An image state outside a dielectric in a pressing field

The image charge is 0.5, and its plane lies β = 1 behind the wall, so v = 0.125/(z + 1). In atomic units H = −½ d²/dz² + V on the continuum z > 0, with a hard wall at 0 and V = −v + 0.0001z. Enclose E, the lowest level.

Bounds are rounded outwards (lower ones down, upper ones up), and coefficients so as to lower each tangent and raise the parabola; even an exact value may get a small safety margin. Gaps and percentages come from the printed numbers.

Near 0, v ≈ 0.125 − 0.125z, and far out v ≈ 0.125/z − 0.125/z². Since V ≥ −0.125/z, the Coulomb level with no nodes, n = 1, gives E ≥ −0.125²/(2·1²) = −1/128. V is convex in 1/z, so it lies above its tangent at z = 9, 0.00054 − 0.1094/z. Hence E ≥ 0.00054 − 0.1094²/(2·1²) ≥ −0.00545. V is concave in z², so it lies below the parabola −0.01001 + 0.00001665z² that touches at z = 16. Its frequency is ω = √0.0000333, so E ≤ −0.01001 + 1.5ω ≤ −0.00135.

The positive function ψ = z (z + 4.8)^(0.3888) exp(−0.129z) has
  Hψ/ψ = V − 0.0083205 + 0.048/z + 0.1311552/(z + 4.8) + 0.11881728/(z + 4.8)².
Interval arithmetic shows that this exceeds −0.00454 everywhere, so by Barta's theorem E does too.
Some values, each from the unrounded v:
z | z·v | V | tangent | parabola | Hψ/ψ
0.4 | 0.0357 | −0.0892 | −0.273 | −0.0100 | 0.0521
1 | 0.0625 | −0.0624 | −0.109 | −0.00999 | 0.00342
3 | 0.0938 | −0.0310 | −0.0359 | −0.00986 | −0.00450
7 | 0.109 | −0.0149 | −0.0151 | −0.00919 | −0.00442
10 | 0.114 | −0.0104 | −0.0104 | −0.00835 | −0.00448
20 | 0.119 | −0.00395 | −0.00493 | −0.00335 | −0.00439
30 | 0.121 | −0.00103 | −0.00311 | 0.00498 | −0.00389
70 | 0.123 | 0.00524 | −0.00102 | 0.0716 | −6.21e-4

Temple's E ≥ ⟨H⟩ − variance/(ρ − ⟨H⟩) needs a floor ρ under all but one level. The tangent at z = 23, with n = 2, gives 0.004382 − 0.1678²/(2·2²) ≥ 0.000862. That is used as ρ. The trial φ = z (1 + 0.17z)exp(−0.17z) has Hφ = z (0.04335 − 0.0024565z)exp(−0.17z) + Vφ, so ⟨H⟩ ≈ 0.00619286 − 0.01176592 + 0.00126050 = −0.00431256, the first term being kinetic, with variance 3.37e-6. Subtracting 3.37e-6/0.00517 gives E ≥ −0.00497.

Lehmann's and Ritz's bounds from z (1 + αz)exp(−αz), with a geometric sequence of α chosen afresh in each row. The moments (uncertified) are Ritz's, and the variance is that of the mixture with the highest Temple bound. Gaps are relative to the last ⟨v⟩.
functions | first α | ratio | ⟨z⟩ | ⟨v⟩ | variance | lower | upper | gap/⟨v⟩ | seconds, given the α
1 | 0.17 | – | 12.6 | 0.0118 | 3.4e-6 | −0.00497 | −0.00431 | 0.058 | 0.007
2 | 0.15 | 3 | 13.8 | 0.0111 | 2.0e-7 | −0.004397 | −0.004360 | 0.0033 | 0.009
3 | 0.15 | 2 | 13.5 | 0.0113 | 4.3e-8 | −0.0043748 | −0.0043670 | 6.9e-4 | 0.01
5 | 0.08 | 2 | 13.4 | 0.0114 | 5.5e-8 | −0.0043740 | −0.0043653 | 7.7e-4 | 0.01
8 | 0.1 | 1.5 | 13.5 | 0.0113 | 8.9e-11 | −0.004367716 | −0.004367699 | 1.5e-6 | 0.02
12 | 0.09 | 1.3 | 13.5 | 0.0113 | 6.6e-12 | −0.0043677035 | −0.0043677021 | 1.2e-7 | 0.02

So −0.0043677035 ≤ E ≤ −0.0043677021. Half of the variance comes from z < 1.6 with one function, and from z < 1.2 with 12. Relative to ⟨v⟩, the earlier lower bounds fall short of the best upper one by 30% (Coulomb), 9.6% (tangent) and 1.5% (Barta).

Varying β:
β | tangent | parabola | lower | upper
0.35 | −0.00637 | −0.00164 | −0.005567 | −0.005566
0.7 | −0.00584 | −0.00148 | −0.004845 | −0.004844
1 | −0.00545 | −0.00135 | −0.004368 | −0.004367
1.4 | −0.00499 | −0.00118 | −0.003856 | −0.003855
2.8 | −0.003827 | −0.00072 | −0.002647 | −0.002646